Delsarte–Yudin and Cohn–Woo three-point bounds for 46 particles on the sphere S³ with the Yukawa repulsion exp(−3r)/r

N = 46 classical particles lie on the unit sphere in ℝ⁴, and r is the chord between two. The energy E sums exp(−3r)/r over all 1035 pairs, and E₀ is its minimum.

Bounds are rounded outwards (lower ones down, upper ones up). The percentages that pairs and triples leave or close come from the printed bounds, and shares of the slack are rounded so that they add up.

Write exp(−3r)/r as f(t), with t = x·y = 1 − r²/2. The zonal polynomials of S³ are P₁ = t, P₂ = (4t² − 1)/3, P₃ = 2t³ − t, P₄ = (16t⁴ − 12t² + 1)/5, P₅ = (16t⁵ − 16t³ + 3t)/3, P₆ = (64t⁶ − 80t⁴ + 24t² − 1)/7, … By the addition theorem, each structure factor S_k = 1 + (1/23) Σ_pairs P_k(t) is a sum of squares. For h = Σ c_k P_k,
E = 1058 c₀ − 23 h(1) + Σ_pairs (f − h) + 23 Σ_(k≥1) c_k S_k,
so E₀ ≥ 1058 c₀ − 23 h(1) if h ≤ f and c₁, c₂, … ≥ 0.

Where should h touch f? The uniform moments are ⟨t^j⟩ = 0, 1/4, 0, 1/8, 0, 5/64, 0, 7/128, … If S₁ to S_m vanished, a particle's 45 partners would have Σ t^j = 46⟨t^j⟩ − 1 = −1, 21/2, −1, 19/4, −1, 83/32, −1, 97/64, … up to j = m. Rule m, the Gauss or Radau quadrature for these sums, puts w partners at each root t of a polynomial. As f's derivatives are nonnegative, its Hermite interpolant there is an h ≤ f. Each has c_k ≥ 0, and proves E₀ ≥ 23 Σ w f. The last column is the rule's own 1 + Σ w P_(m+1)(t), which no real configuration can make negative. All entries are calculated from the unrounded t and w.
m | polynomial | t (w) | f(t) | lower bound | S_(m+1)
1 | 45t + 1 | −0.022 (45) | 0.009590 | 9.9 | −14
2 | (t + 1)(88t − 19) | −1 (8.81), 0.216 (36.19) | 0.001239, 0.01865 | 15.7 | −15
3 | 82t² + 6t − 19 | −0.519 (21.83), 0.446 (23.17) | 0.003073, 0.04042 | 23.08 | −7.2
4 | (t + 1)(114t² − 26t − 19) | −1 (3.04), −0.310 (24.22), 0.538 (17.74) | 0.001239, 0.004810, 0.05816 | 26.49 | −7.0
5 | 32t³ + 6t² − 14t − 1 | −0.729 (10.32), −0.070 (21.55), 0.612 (13.13) | 0.002032, 0.008486, 0.08060 | 29.03 | −3.3
6 | (t + 1)(208t³ − 18t² − 78t + 3) | −1 (1.27), −0.590 (13.1), 0.038 (19.25), 0.638 (11.38) | 0.001239, 0.002662, 0.01125, 0.09174 | 29.827 | −1.7
7 | 128t⁴ + 80t³ − 66t² − 30t + 3 | −0.873 (3.7), −0.484 (12.92), 0.086 (17.57), 0.647 (10.81) | 0.001555, 0.003302, 0.01280, 0.09546 | 30.012 | 2.9
At m = 8, the rule has a root outside (−1, 1). Rule 7 has S₉ = 5.4, S₁₀ = −1.5, S₁₁ = −1.4, S₁₂ = 1.8, S₁₃ = 0.60. Imposing S_k ≥ 0 up to k = 24 gives 30.065.

For an explicit h of degree 5, round the nodes to −0.7, −0.7, −0.1, −0.1, 0.6, 0.6 (doubled where h is tangent). Calculated unrounded and shown to 5 decimals, f's divided differences are
order 0: 0.00215, 0.00215, 0.00788, 0.00788, 0.0764, 0.0764
order 1: 0.00412, 0.00955, 0.01951, 0.0979, 0.35178
order 2: 0.00904, 0.0166, 0.11198, 0.36268
order 3: 0.01261, 0.07337, 0.35814
order 4: 0.04674, 0.21905
order 5: 0.13255
h = 0.00215 + 0.00412(t + 0.7) + 0.00904(t + 0.7)² + 0.01261(t + 0.7)²(t + 0.1) + 0.04674(t + 0.7)²(t + 0.1)² + 0.13255(t + 0.7)²(t + 0.1)²(t − 0.6)
= 0.00992 + 0.0217t + 0.01722t² + 0.06353t³ + 0.17929t⁴ + 0.13255t⁵
= 0.03664 + 0.09489 P₁ + 0.11376 P₂ + 0.09804 P₃ + 0.05603 P₄ + 0.02485 P₅.
Here f − h = (t + 0.7)²(t + 0.1)²(t − 0.6)² f⁽⁶⁾(ξ)/720 ≥ 0, h(1) = 0.42421 and E₀ ≥ 29.0.

Could real particles follow rule 7? Call its shells A, B, C, D. The polynomials ℓ_a = Σ ℓ_ak P_k that are 1 on shell a and 0 on the others are 0.0621 − 0.3548 P₁ + 0.3286 P₂ − 0.8837 P₃, 0.3335 − 0.3343 P₁ + 0.421 P₂ + 1.9962 P₃, 0.3122 − 0.1478 P₁ − 1.7392 P₂ − 1.6314 P₃, 0.2923 + 0.8369 P₁ + 0.9897 P₂ + 0.5189 P₃. Sums of their products would be uniform averages, so a pair in shell c, at t, would carry 46 Σ ℓ_ak ℓ_bk P_k(t)/n_k − ℓ_a(1)δ_bc − ℓ_b(1)δ_ac triangles with the other sides a and b, where n_k = 1, 4, 9, 16 counts harmonics. The table uses the unrounded t and ℓ, and takes each triangle on one of its sides.
ab on c | Gram determinant | count
AA on A | −2.616 | −0.04
AB on A | −1.497 | 0.147
AC on A | −0.4 | −0.317
AD on A | 0.043 | 2.914
BB on A | −0.641 | −0.625
BC on A | 0.069 | 6.019
BD on A | 0.132 | 7.384
CC on A | 0.211 | 11.317
CD on A | −0.284 | 0.547
DD on A | −1.328 | −0.039
BB on B | 0.069 | 2.588
BC on B | 0.564 | 5.39
BD on B | 0.416 | 4.126
CC on B | 0.744 | 6.011
CD on B | 0.286 | 4.441
DD on B | −0.476 | 0.124
CC on C | 0.979 | 5.268
CD on C | 0.577 | 4.489
DD on C | 0.228 | 2.935
DD on D | 0.287 | 4.901
The count is negative for AA on A, AC on A, BB on A and DD on A. The count is positive, although a negative determinant forbids the triangle, for AB on A, CD on A and DD on B.

For three distinct particles x, y, z let u = x·y, v = x·z, p = y·z − uv and q = (1 − u²)(1 − v²). The zonal polynomials of the azimuths about x become Q₀ = 1, Q₁ = p, Q₂ = (3p² − q)/2, Q₃ = (5p³ − 3pq)/2, Q₄ = (35p⁴ − 30p²q + 3q²)/8, Q₅ = (63p⁵ − 70p³q + 15pq²)/8, … Averaged over triples, M_k[i, j] = 44⟨u^i v^j Q_k⟩ + ⟨u^(i+j) (1 − u²)^k⟩ is positive semidefinite, by the same addition theorem, and the Gram determinant requires q ≥ p². A semidefinite program adds this up to total degree D, and interval arithmetic verifies its bound.
D | moments | nearest shells t (w) with w > 0.06, uncertified | lower bound | seconds
14 | 146 | …, −0.51 (6.2), −0.14 (7.6), 0.14 (12.9), 0.61 (0.1), 0.65 (10.4) | 30.066 | 4.0
16 | 203 | …, −0.12 (7), 0.13 (12.1), 0.31 (1), 0.64 (7.7), 0.67 (2.8) | 30.089 | 15

The best of 1000 numerical descents has, numerically, 7 kinds of site, with t from −1 to 0.736. Its verified energy gives 30.089 ≤ E₀ ≤ 30.298. Pairs alone leave 0.77% of the upper bound. Triples close 0.4% of that at D = 14 and 10.3% at D = 16, leaving 0.69%.

At D = 16 the gain over pairs (uncertified) falls to 95% without M₀, 26% without M₁, 43% without M₂, 57% without M₃ and 90% without M₅. It stays above 95% without any one of q ≥ p² and M₄. These tests don't cover the other constraints. S₁ to S₁₀ are 0, 0.00019, 0, 0.00028, 0, 0.0011, 0.0051, 3.8, 2.9, 0 in the relaxed optimum (where 0 means under 10⁻⁴) and 0, 1.1×10⁻⁵, 0.00086, 0.0059, 0.0046, 0.031, 0.17, 4.4, 0.95, 1.1 in the trial. On the trial, the certificate's slack comes from penalized triangles (67%), the S_k (8%), M₂ (7%) and smaller terms (18%). No pair's slack can exceed the gap, so interval bounds on it show that a ground state has every r ≥ 0.35.